Ground-state conditions that use the Hamiltonian: 6 electrons in 7 orbitals of the molecule [OH][Be][SH] with its Be–S bond stretched to 5.05 Å

The molecule BeH₂OS (SMILES [OH][Be][SH]), with its Be–S bond stretched from 1.93 to 5.05 Å. It lies in the xy plane. Bond lengths in Å: S–H5 1.32. We keep 6 electrons in 7 atom-centred combinations of RHF/cc-pVDZ orbitals, and freeze the other 24. They are 1 = sp(S→H5), 2 = s(H5), 3 = sp(Be→S), 4 = p(S→Be), 5 = pz(S), 6 = px(Be), 7 = pz(Be).

H = Σ h_pq E_pq + ½ Σ (pq|rs)(E_pq E_rs − δ_qr E_ps), where E_pq = a_p†a_q + b_p†b_q, and a and b annihilate up and down electrons. Our bounds are for this finite model, defined by these rounded integrals, with h_pq = h_qp, (pq|rs) = (qp|rs) = (rs|pq) and all others zero. All energies are in millihartree.
h11 = −2405, h22 = −2065, h33 = −892, h44 = −2110, h55 = −2138, h66 = −601, h77 = −600, h12 = −391, h13 = 2, h14 = −20, h16 = 1, h23 = 2, h24 = −2, h26 = −1, h34 = 4, h36 = 2, h57 = −1
(11|11) = 598, (11|22) = 435, (11|33) = 120, (11|44) = 445, (11|55) = 455, (11|66) = 101, (11|77) = 101, (22|22) = 786, (22|33) = 111, (22|44) = 315, (22|55) = 322, (22|66) = 95, (22|77) = 95, (33|33) = 391, (33|44) = 130, (33|55) = 120, (33|66) = 333, (33|77) = 333, (44|44) = 445, (44|55) = 402, (44|66) = 108, (44|77) = 108, (55|55) = 461, (55|66) = 101, (55|77) = 101, (66|66) = 365, (66|77) = 330, (77|77) = 365
(12|12) = 17, (14|14) = 41, (15|15) = 44, (24|24) = 4, (25|25) = 4, (34|34) = 1, (36|36) = 57, (37|37) = 57, (45|45) = 25, (67|67) = 18
(11|12) = 27, (11|14) = 3, (11|16) = 1, (11|23) = −1, (11|24) = −1, (11|34) = −5, (11|57) = −1, (22|12) = 35, (22|14) = 2, (22|23) = −3, (22|24) = −5, (22|34) = −1, (22|36) = −3, (33|13) = 1, (33|14) = 4, (33|24) = 3, (33|34) = −6, (44|12) = 2, (44|14) = 5, (44|23) = −1, (44|34) = −4, (44|36) = 1, (55|12) = 2, (55|14) = 1, (55|23) = −1, (55|34) = −4, (55|36) = 1, (55|57) = −1, (66|13) = 1, (66|14) = 3, (66|24) = 2, (66|34) = −7, (66|57) = −1, (77|13) = 1, (77|14) = 3, (77|24) = 2, (77|34) = −7, (77|57) = −1
(12|14) = 1, (12|36) = −1, (13|14) = −1, (14|24) = 2, (14|34) = 1, (14|36) = −1, (15|25) = 2, (15|37) = 1, (15|45) = 1, (36|46) = −2, (37|45) = 1, (37|47) = −2

We want to raise a lower bound on the energy E of the lowest singlet by using that it is an eigenstate, and not just any state. The variational 2-RDM (two-electron reduced density matrix) lower bound, or bootstrap, is a semidefinite program. Its unknowns are the one- and two-body moments (expectation values), and it minimizes ⟨H⟩ under conditions that the true state meets. The moments that it finds, the minimizer, need not be those of any state. They can be taken real, and averaged over spin rotations and the changes of orbitals' signs that leave H unchanged. They obey the sum rules ⟨N⟩ = 6, ⟨E_pq N⟩ = 6⟨E_pq⟩ and ⟨S²⟩ = 0, with ⟨b_p†a_q S₊⟩ = 0 since S₊ = Σ a_p†b_p annihilates a singlet. The usual conditions are ⟨O†O⟩ ≥ 0 for every O that removes two electrons (the P condition), adds two (Q) or moves one (G), and each splits into a singlet and a triplet block by the spin of O. We first tried the removal, attachment and spin-flip conditions below on top of P, Q and G, with thresholds just under the exact ones, but together they closed under 1% of the gap. So, to give them more to do, we start with P and G alone. At each step we try further conditions, going on to larger ones, up to a limit, if none gains much. We shortlist them by their results, and from that list keep the cheapest that gains at least two thirds as much as the best.

For orbital 1, say, α1 = a1†a1, β1 = b1†b1, α1′ = 1 − α1, n1 = E11, m1 = 2 − n1, q1 = n1 − 1, S1 is its spin, and z1, s1 and d1 project on zero, single and double occupation. A configuration lists the number of electrons in each orbital. The upper bound comes from a trial state, here the lowest singlet eigenvector, at −7817.293. Its main configurations, with their weights rounded down, are 1111200 57.1%, 2011200 25.1%, 0211200 15.7%, 1102200 0.91%, 2002200 0.35%, 0202200 0.28%. Numbers are computed in floating point unless they are called proved. Proved bounds are rounded outwards. Unproved energies and gains can be off by 1 in their last digit, as we round them so that they add up. Working uses the printed numbers, an expectation value given without working uses the unrounded moments, and a 0 may be a small number rounded.

If O takes the state into sectors whose energies are all at least E + Δ, then ⟨O†[H, O]⟩ ≥ Δ⟨O†O⟩. With O a combination of single annihilators (removal) or creators (attachment), this is a matrix condition on the two-body moments, as in the extended Koopmans theorem. For spin flips, O is a combination of the a_p†b_q, and we add the same inequality for O†, which cancels the three-body terms.

We need proved thresholds Δ. The trial state proves E ≤ −7817.292, and P, Q and G prove these bounds on the neighbouring sectors, all rounded outwards.
Removing an electron gives a doublet, at least −7531.615. So removal energies are at least −7531.615 − (−7817.292) ≥ 285.
Adding an electron gives a doublet, at least −7831.498. So attachment energies are at least −7831.498 − (−7817.292) ≥ −15.
Flipping a spin gives a triplet, at least −7816.754. So spin-flip energies are at least −7816.754 − (−7817.292) ≥ 0.

Step 1. P and G give −7831.306, which leaves a gap of 14.013. We show a few of the moments, rounded, in units of 10⁻⁴. We mostly pick ones that differ a lot from the trial state's, or that a test below depends on.
moment | meaning | trial state | minimizer
m5 | holes in pz(S) | 8 | 4054
s1 | sp(S→H5) singly occupied | 5826 | 5987
s2 | s(H5) singly occupied | 5827 | 5987
S3·S5 | spin correlation of sp(Be→S) and pz(S) | 0 | −3033
S4·S5 | spin correlation of p(S→Be) and pz(S) | 0 | −1270
E45² | a pair from pz(S) to p(S→Be) | −3 | −3009
E25E51 | electrons from pz(S) to s(H5) and from sp(S→H5) to pz(S) | 1 | 1977
Against the trial state, the minimizer changes the terms of H that move no electrons by −9.63. Among the others, it saves most on moving a pair from pz(S) to p(S→Be) (−7.52).

The largest Δ at which each condition holds in the trial state is 292 for removal, −6 for attachment and 2 for spin flips, and in the minimizer 287, 17 and −18. That leaves out the eigenvectors of the right-hand side's matrix with eigenvalues under 0.0001.

At each step we search separately for broken removal, attachment and spin-flip inequalities, and reserve up to two numbered tests for them in this step, and up to one in each later step, even if other kinds of test promise more. To find the other numbered tests, we scan thousands of simple inequalities at the minimizer, and pick a few that it breaks, favouring short ones with a large estimated gain.

(1) This tests the energy of flipping a spin in pz(S), with O = a5†b5. We write out the commutator's largest terms, with the moments as plain numbers, and add the others last.
⟨[O†, [H, O]]⟩ = ⟨(200/3) S4·S5 + (352/3) S1·S5 − (16/3) E25E51 + (8/3) E21m5 + (32/3) S2·S5 + 3 E75 − (8/3) E45E51 + …⟩ = (200/3)(−0.127) + (352/3)(0.015) − (16/3)(0.1977) + (8/3)(0.3885) + (32/3)(−0.0183) + 3(0.0088) − (8/3)(−0.0028) + 0.01 ≈ −6.88
⟨O†O + OO†⟩ = ⟨m5 − 2 z5⟩ = 0.5783
With Δ = 0, ⟨[O†, [H, O]]⟩ − Δ⟨O†O + OO†⟩ = −6.88 − 0(0.5783) = −6.88, which is impossible. The trial state gives 0.06.

(2) X = q1 + q2, the electrons in sp(S→H5) and s(H5) less 2, takes integer values, so X² ≥ X.
⟨X⟩ = ⟨q1 + q2⟩ = 1012 + (−951) = 61
⟨X²⟩ = ⟨2 − s1 − s2 + 2 q1q2⟩ = 20000 − 5987 − 5987 + 2(−4008) = 10
⟨½X(X − 1)⟩ = ½(10) − ½(61) = −25.5, which is impossible. The trial state gives 4.9. Mixing in 25.5/30.4 ≈ 84% of the trial state would repair it, so alone it can close at most that much of the gap.

Erdahl's T1 condition is ⟨O†O + OO†⟩ ≥ 0 for any sum O of products of three annihilators. The three-body terms cancel. Three sets in braces give the orbitals for each of O's three factors. We can ask that a few orbitals have a positive reduced density matrix, with only the electron numbers and spins that the other orbitals can complete. Its higher moments are new unknowns, shared with any other condition on those orbitals.
A condition's cost is its number of Lagrange multipliers: one for an equation or inequality, and r(r + 1)/2 for each spin block with r rows, which makes 3724 for P, Q and G. Its least eigenvalue is that of its matrix at the current minimizer, in the moments' units, with a row for each distinct product of operators. Its gain is the rise in the bound when we add it and solve again. A density matrix has a row for each allowed state. Higher moments are chosen to make the least eigenvalue as large as possible, even where kept conditions share them.
To search for good orbitals for a type of condition, we estimate the gains of many choices, solve with up to three of the most promising, and list the best. Other candidates may just take the orbitals of a numbered test. In all we solve with 11 conditions, and list 9.
condition | cost | least eigenvalue | gain
(2) alone | 1 | – | 0.305
(1) alone | 1 | – | 0.015
T1 on {4}{4}{1,2,6,7} | 10 | −854 | 0.025
density matrix of {1,2} | 15 | −4.3 | 0.408
attachment energies ≥ −15 | 28 | – | 0.000
removal energies ≥ 285 | 28 | – | 0.000
triplet Q | 231 | −15 | 0.148
singlet Q | 406 | −2503 | 12.493
spin-flip energies ≥ 0 | 1225 | – | 6.262
We keep singlet Q, and the gap falls to 1.520.

Step 2.
moment | meaning | trial state | minimizer
q1 | excess electrons in sp(S→H5) | 963 | 950
S1·S2 | spin correlation of sp(S→H5) and s(H5) | −4354 | −4389
S1·S4 | spin correlation of sp(S→H5) and p(S→Be) | 245 | 362
S3·S5 | spin correlation of sp(Be→S) and pz(S) | 0 | −64
E15² | a pair from pz(S) to sp(S→H5) | −136 | −282

(3) An odd number of electrons in sp(S→H5), s(H5) and pz(S) leaves a net spin. With Y = q1 + q2 − m5 + 1 and T = S1 + S2 − S5, Y + 2Tz is odd, so its square is at least 1, and averaging over rotations gives 3Y² + 4T² ≥ 3.
⟨Y²⟩ = ⟨3 + 2 q1 + 2 q2 − m5 − s1 − s2 + 2 z5 + 2 q1q2 − 2 q1m5 − 2 q2m5⟩ = 30000 + 2(950) + 2(−946) − 98 − 5858 − 5859 + 2(13) + 2(−4139) − 2(14) − 2(−2) = 9917
⟨T²⟩ = ⟨¾ s1 + ¾ s2 + ¾ s5 + 2 S1·S2 − 2 S1·S5 − 2 S2·S5⟩ = ¾(5858) + ¾(5859) + ¾(71) + 2(−4389) − 2(9) − 2(7) = 31
⟨3Y² + 4T² − 3⟩ = 3(9917) + 4(31) − 30000 = −125, which is impossible. The trial state gives 131.

T2 is like T1, but for products of a creator followed by two annihilators.
(4) This tests the spins and occupations of sp(S→H5), s(H5) and sp(Be→S) with the T2 operators u = b1†a1a2, v = b2†a1a2 and w = b3†a2a3, writing (u,v) for ⟨u†v + vu†⟩.
(u,u) = ⟨α1β1′α2 + α1′β1α2′⟩ = ⟨½ s1 + ⅔ S1·S2⟩ = ½(5858) + ⅔(−4389) = 3
(v,v) = ⟨α1α2β2′ + α1′α2′β2⟩ = ⟨½ s2 + ⅔ S1·S2⟩ = ½(5859) + ⅔(−4389) = 3.5
(w,w) = ⟨α2α3β3′ + α2′α3′β3⟩ = ⟨½ s3 + ⅔ S2·S3⟩ = ½(9801) + ⅔(356) ≈ 5138
(u,v) = ⟨b2†b1 − b2†b1α1 − b2†b1α2⟩ = ⟨−½ E21n2 + ½ E21m1⟩ = −½(4310) + ½(4315) = 2.5
(u,w) = ⟨a1†b3†b1a3⟩ = ⟨−⅔ S1·S3⟩ = −⅔(−375) = 250
(v,w) = ⟨a3†b2†b3a1⟩ = ⟨⅙ E21 + ⅙ E21q3 + ⅓ E31E23⟩ = ⅙(9761) + ⅙(−138) + ⅓(−4862) ≈ −16.8
For O = 20u − 5v − w, (O,O) = 400(3) + 25(3.5) + 5138 − 200(2.5) − 40(250) + 10(−16.8) = −4242.5, which is impossible. The trial state gives 2375.

Braces limit O to some orbitals. The stability condition is ⟨[O†, [H, O]]⟩ ≥ 0 for every combination O of the E_pq, which keeps N and S and so can't lower the energy.
condition | cost | least eigenvalue | gain
attachment energies ≥ −15 | 28 | – | 0.000
removal energies ≥ 285 | 28 | – | 0.000
T1 on {1,2,3} | 37 | −23 | 0.474
T2 on {1,2,3}†{2}{1,3} | 99 | −16 | 0.640
density matrix of {1,2,3} | 105 | −3.1 | 1.324
density matrix of {1,2,5} | 105 | −1.4 | 0.588
(3) for every choice of orbitals | 105 | – | 0.157
triplet Q | 231 | −11 | 0.203
stability condition | 1225 | – | 0.000
spin-flip energies ≥ 0 | 1225 | – | 0.000
The last addition has raised the gain of triplet Q from 0.148 to 0.203. We keep the density matrix of {1,2,3}, and the gap falls to 0.196.

Step 3. The unit is now 10⁻⁶.
moment | meaning | trial state | minimizer
m5 | holes in pz(S) | 753 | 3316
n7 | electrons in pz(Be) | 162 | 271
S3·S5 | spin correlation of sp(Be→S) and pz(S) | −8 | −1450
E41 | an electron from sp(S→H5) to p(S→Be) | 11792 | 18653
E43q2 | an electron from sp(Be→S) to p(S→Be), times excess electrons in s(H5) | −24155 | −33887

(5) This tests the energy of removing an electron from pz(Be), with O = b7.
⟨O†[H, O]⟩ = ⟨−105.25 n7 − 152.25 q3n7 + 1.5 E75 + 50.5 m5n7 − 54 q4n7 − 0.5 E73E45 − 50.5 q1n7 + …⟩ = −105.25(0.000271) − 152.25(−0.000174) + 1.5(0.015366) + 50.5(0.000319) − 54(0.00015) − 0.5(−0.010732) − 50.5(0.000106) + 0.0084 ≈ 0.0374
⟨O†O⟩ = ⟨½ n7⟩ = 0.000135
With Δ = 285, ⟨O†[H, O]⟩ − Δ⟨O†O⟩ = 0.0374 − 285(0.000135) ≈ −0.0011, which is impossible. The trial state gives 0.

(6) This tests the amplitude for moving an electron from sp(Be→S) to p(S→Be) with the T2 operators u = b3†a1a2 and v = b4†a1a2.
(u,u) = ⟨α1α2β3′ + α1′α2′β3⟩ = ⟨¼ + ¼ q1q2 − ¼ q1q3 − ¼ q2q3 + ⅓ S1·S2 + ⅓ S1·S3 + ⅓ S2·S3⟩ = 67
(v,v) = ⟨α1α2β4′ + α1′α2′β4⟩ = ⟨¼ + ¼ q1q2 − ¼ q1q4 − ¼ q2q4 + ⅓ S1·S2 + ⅓ S1·S4 + ⅓ S2·S4⟩ = 221
(u,v) = ⟨b4†b3 − b4†b3α1 − b4†b3α2⟩ = ⟨−⅙ E43 − ⅓ E43q1 − ⅓ E43q2 − ⅙ E13E41 − ⅙ E23E42⟩ = 1191
For O = u − v, (O,O) = 67 + 221 − 2(1191) = −2094, which is impossible. The trial state gives 482. So alone it can close at most 2094/2576 ≈ 81% of the gap.

We solve with 10 conditions, and list 9.
condition | cost | least eigenvalue | gain
(6) alone | 1 | – | 0.005
(5) alone | 1 | – | 0.000
(6) with any coefficients | 3 | −1049 | 0.005
removal energies ≥ 285 | 28 | – | 0.000
attachment energies ≥ −15 | 28 | – | 0.000
T2 on {1,2,3}†{2}{1,3} | 99 | 35 | 0.000
T1 on {2,3}{1,2,3}{1,2,4} | 146 | −2106 | 0.047
triplet Q | 231 | −820 | 0.003
spin-flip energies ≥ 0 | 1225 | – | 0.000
The last addition has cut the gain of T2 on {1,2,3}†{2}{1,3} from 0.640 to 0.000. We keep T1 on {2,3}{1,2,3}{1,2,4}, and the gap falls to 0.149.

Step 4.
moment | meaning | trial state | minimizer
m5 | holes in pz(S) | 753 | 1585
s4 | p(S→Be) singly occupied | 981334 | 980455
z5 | pz(S) empty | 296 | 552
S3·S5 | spin correlation of sp(Be→S) and pz(S) | −8 | −350
E15² | a pair from pz(S) to sp(S→H5) | −13588 | −16129
Against the trial state, the minimizer changes the terms of H that move no electrons by −0.014. Among the others, it saves most on moving a pair from pz(S) to sp(S→H5) (−0.112), then an electron from sp(S→H5) to p(S→Be) (−0.075), then an electron from sp(Be→S) to p(S→Be) (−0.063).

(7) This tests the spins and occupations of s(H5), sp(Be→S) and p(S→Be) with the T2 operators u = b4†a3a4, v = b5†a3a5 and w = b2†a2a3.
(u,u) = ⟨α3α4β4′ + α3′α4′β4⟩ = ⟨½ s4 + ⅔ S3·S4⟩ = ½(980455) + ⅔(−733915) ≈ 951
(v,v) = ⟨α3α5β5′ + α3′α5′β5⟩ = ⟨½ m5 − z5 + ⅔ S3·S5⟩ = ½(1585) − 552 + ⅔(−350) ≈ 7.2
(w,w) = ⟨α2β2′α3 + α2′β2α3′⟩ = ⟨½ s2 + ⅔ S2·S3⟩ = ½(582914) + ⅔(24293) ≈ 307652
(u,v) = ⟨−a4†b5†b4a5⟩ = ⟨⅔ S4·S5⟩ = ⅔(79) ≈ 53
(u,w) = ⟨a2†b4†b2a4⟩ = ⟨−⅔ S2·S4⟩ = −⅔(−26011) ≈ 17341
(v,w) = ⟨a2†b5†b2a5⟩ = ⟨−⅔ S2·S5⟩ = −⅔(−35) ≈ 23.3
For O = 18u − 12v − w, (O,O) = 324(951) + 144(7.2) + 307652 − 432(53) − 36(17341) + 24(23.3) = −29800, which is impossible. The trial state gives 25931. So alone it can close at most 29800/55731 ≈ 53% of the gap.

T2′ extends T2 by letting each of its two squares add its own single annihilators, on any of the same orbitals, to O.
We solve with 20 conditions, and list 11.
condition | cost | least eigenvalue | gain
(7) alone | 1 | – | 0.002
(6) with any coefficients | 3 | 31 | 0.000
attachment energies ≥ −15 | 28 | – | 0.000
removal energies ≥ 285 | 28 | – | 0.000
T2′ on {1,2} | 81 | 82 | 0.000
T1 on {3,4}{3,4}{1,2,4,6} | 111 | −261 | 0.003
T1 on {1,2}{1,3,5}{2,3,5} | 181 | −184 | 0.032
T1 on {1,2,4,5} | 220 | −202 | 0.068
triplet Q | 231 | −20 | 0.001
T2 on {1,2,4}†{3,4}{1,3,4} | 345 | −511 | 0.006
spin-flip energies ≥ 0 | 1225 | – | 0.000
We keep T1 on {1,2,4,5}, and the gap falls to 0.081.

Step 5. The unit is now 10⁻⁵.
moment | meaning | trial state | minimizer
m5 | holes in pz(S) | 75 | 120
s4 | p(S→Be) singly occupied | 98133 | 98061
S3·S5 | spin correlation of sp(Be→S) and pz(S) | −1 | −26
E41 | an electron from sp(S→H5) to p(S→Be) | 1179 | 1352
E43 | an electron from sp(Be→S) to p(S→Be) | 24831 | 25005

(8) This tests the spins and occupations of sp(S→H5), sp(Be→S) and p(S→Be) with the T2 operators u = b5†a3a5, v = b4†a3a4, w = b7†a3a7 and x = b1†a1a3.
(u,u) = ⟨α3α5β5′ + α3′α5′β5⟩ = ⟨½ m5 − z5 + ⅔ S3·S5⟩ = −1, which is already impossible
(v,v) = ⟨α3α4β4′ + α3′α4′β4⟩ = ⟨½ s4 + ⅔ S3·S4⟩ = 94
(w,w) = ⟨α3α7β7′ + α3′α7′β7⟩ = ⟨½ n7 − d7 + ⅔ S3·S7⟩ = 10
(x,x) = ⟨α1β1′α3 + α1′β1α3′⟩ = ⟨½ s1 + ⅔ S1·S3⟩ = 27394
(u,v) = ⟨−a4†b5†b4a5⟩ = ⟨⅔ S4·S5⟩ = 7
(u,w) = ⟨−a5†b7†b5a7⟩ = ⟨⅔ S5·S7⟩ = −8
(u,x) = ⟨a1†b5†b1a5⟩ = ⟨−⅔ S1·S5⟩ = −3
(v,w) = ⟨−a4†b7†b4a7⟩ = ⟨⅔ S4·S7⟩ = −1
(v,x) = ⟨a1†b4†b1a4⟩ = ⟨−⅔ S1·S4⟩ = −1636
(w,x) = ⟨a1†b7†b1a7⟩ = ⟨−⅔ S1·S7⟩ = 4
For O = 20u − 16v + 8w − x, (O,O) = 400(−1) + 256(94) + 64(10) + 27394 − 640(7) + 320(−8) − 40(−3) − 256(−1) + 32(−1636) − 16(4) = −7382, which is impossible. The trial state gives 2449. So alone it can close at most 7382/9831 ≈ 75% of the gap.

Doublet or quartet limits O to that spin.
We solve with 16 conditions, and list 12.
condition | cost | least eigenvalue | gain
(8) alone | 1 | – | 0.004
(8) with any coefficients | 10 | −11 | 0.004
removal energies ≥ 285 | 28 | – | 0.000
attachment energies ≥ −15 | 28 | – | 0.000
quartet T2 on {1,2,4}†{1,3,4}{2,3,4} | 171 | −51 | 0.015
T1 on {1,2}{1,3,5}{2,3,5} | 181 | 0.38 | 0.000
triplet Q | 231 | −0.81 | 0.000
T1 on {2,4}{3,6}{1,2,3,4,6} | 336 | −29 | 0.002
T1 on {1,3,5}{1,2,3,5}{1,2,4,5} | 685 | −9.7 | 0.015
T1 on {1,2,3,4,5} | 875 | −58 | 0.019
density matrix of {1,2,3,4} | 902 | −2.4 | 0.038
spin-flip energies ≥ 0 | 1225 | – | 0.000
We keep the density matrix of {1,2,3,4}, and the gap falls to 0.043.

How much does the threshold matter? The least spin-flip energy, from the sectors' lowest eigenvalues, is 1.7. We impose the spin-flip condition with several thresholds, valid or not.
Δ | bound at the start | with our other additions
−50 | −7831.306 | −7817.336
0 | −7825.044 | −7817.336
6 | −7816.498 | −7807.871
31 | over 100 above the trial state | over 100 above the trial state
101 | over 100 above the trial state | over 100 above the trial state
From Δ = 6 on, a result lies above the trial state's −7817.293. So a threshold that is only guessed can give a false bound.

Our five additions cost 1779. Leaving out each addition in turn would lose 0.351, 0.000, 0.000, 0.011 and 0.038. So T1 on {2,3}{1,2,3}{1,2,4}, for one, could now be dropped. For comparison, P, Q and G leave 1.317 alone, or 0.008 with all of T2′.

For the conditions that we kept, the Lagrange multipliers write H as a constant plus terms with nonnegative expectation values (a sum-of-squares certificate, too long to print). Rounding them and the trial state, checking in exact arithmetic and rounding the result outwards proves −7817.336 ≤ E ≤ −7817.292.
Evaluating the certificate in the trial state shows where the remaining gap is, rounded so as to add up: 0.006 in P, 0.023 in G, 0.004 in singlet Q, 0.001 in the density matrix of {1,2,3}, 0.003 in T1 on {1,2,4,5} and 0.006 in the density matrix of {1,2,3,4}. The other condition has under 0.001.